A relativistic kinetic energy with a quartic potential in three dimensions

(a) A particle in three dimensions has H = √(p² + M²) + V with M = 0 and V = 4r⁴ (ħ = c = 1). Enclose its lowest energy E₀ with angular momentum ℓ = 2.
(b) As in (a), with ℓ = 3.

Bounds are rounded outwards (lower ones down, upper ones up), and Kato's constant is rounded down. Gaps and percentages come from the rounded numbers as printed.

(a) Writing ψ = r²Yf(r), with Y a spherical harmonic, makes f a radial function in 7 dimensions, on which |p| acts as it does there. As e^(−t|p|) preserves positivity, Barta's |p| ≥ (|p|φ)/φ holds for φ > 0. On the Poisson kernel b(b² + r²)^(−4), and on its integral over b, |p| acts as −∂/∂b.

Kato's inequality has the constant 8/π > 5/2 here, so |p| ≥ (5/2)/r. With U = V + (5/2)/r,
  r(U − 9/2) = 4r⁵ − 9r/2 + 5/2 = (r − 2/3)²(4r³ + 16r²/3 + 16r/3 + 599/312) + (7921/2808)(r − 68/89)² ≥ 0
so E₀ ≥ 9/2 = 4.5.

φ = (4/9 + r²)^(−3) gives |p| ≥ 4/(4/9 + r²). With U = V + 4/(4/9 + r²),
  (9r² + 4)(U − 26/5) = 36r⁶ + 16r⁴ − 234r²/5 + 76/5 = 36r²(r² − 1/2)² + 52(r² − 279/520)² + 1199/5200 ≥ 0
so E₀ ≥ 26/5 = 5.2.

φ = (1 + r²)^(−4) gives |p| ≥ (7 − r²)/(1 + r²). With U = V + (7 − r²)/(1 + r²),
  (r² + 1)(U − 85/16) = 4r⁶ + 4r⁴ − 101r²/16 + 27/16 = 4r²(r² − 1/2)² + 8(r² − 117/256)² + 135/8192 ≥ 0
so E₀ ≥ 85/16 > 5.31.

Upper bound. The state f = e^(−a²r²/2) has ⟨H⟩ = 16a/(5√π) + 63/a⁴. That is least near a = 2.69, and a = 8/3 gives E₀ ≤ 128/(15√π) + 5103/4096 < 6.07.

So 5.31 ≤ E₀ ≤ 6.07, a gap of 13% of the height above M + min V (6.05). Numerically (uncertified) E₀ ≈ 6.050. On the same scale the lower bounds 4.50, 5.20 and 5.31 miss it by 26%, 14% and 12%, and the upper by 0.33%.

(b) Writing ψ = r³Yf(r), with Y a spherical harmonic, makes f a radial function in 9 dimensions, on which |p| acts as it does there. On the Poisson kernel b(b² + r²)^(−5), and on its integral over b, |p| acts as −∂/∂b.

Kato's inequality has the constant 9π/8 > 7/2 here, so |p| ≥ (7/2)/r. With U = V + (7/2)/r,
  r(U − 47/8) = 4r⁵ − 47r/8 + 7/2 = (r − 3/4)²(4r³ + 6r² + 27r/4 + 3911/704) + (841/704)(r − 65/116)² ≥ 0
so E₀ ≥ 47/8 > 5.87.

φ = (4/9 + r²)^(−4) gives |p| ≥ (16/3)/(4/9 + r²). With U = V + (16/3)/(4/9 + r²),
  (9r² + 4)(U − 13/2) = 36r⁶ + 16r⁴ − 117r²/2 + 22 = 36r²(r² − 1/2)² + 52(r² − 135/208)² + 79/832 ≥ 0
so E₀ ≥ 13/2 = 6.5.

φ = (1 + r²)^(−5) gives |p| ≥ (9 − r²)/(1 + r²). With U = V + (9 − r²)/(1 + r²),
  (r² + 1)(U − 166/25) = 4r⁶ + 4r⁴ − 191r²/25 + 59/25 = 4r²(r² − 1/2)² + 8(r² − 27/50)² + 17/625 ≥ 0
so E₀ ≥ 166/25 = 6.64.

Upper bound. The state f = e^(−a²r²/2) has ⟨H⟩ = 128a/(35√π) + 99/a⁴. That is least near a = 2.86, and a = 3 gives E₀ ≤ 384/(35√π) + 11/9 < 7.42.

So 6.64 ≤ E₀ ≤ 7.42, a gap of 11% of the height above M + min V (7.37). Numerically (uncertified) E₀ ≈ 7.371. On the same scale the lower bounds 5.87, 6.50 and 6.64 miss it by 20%, 12% and 9.9%, and the upper by 0.66%.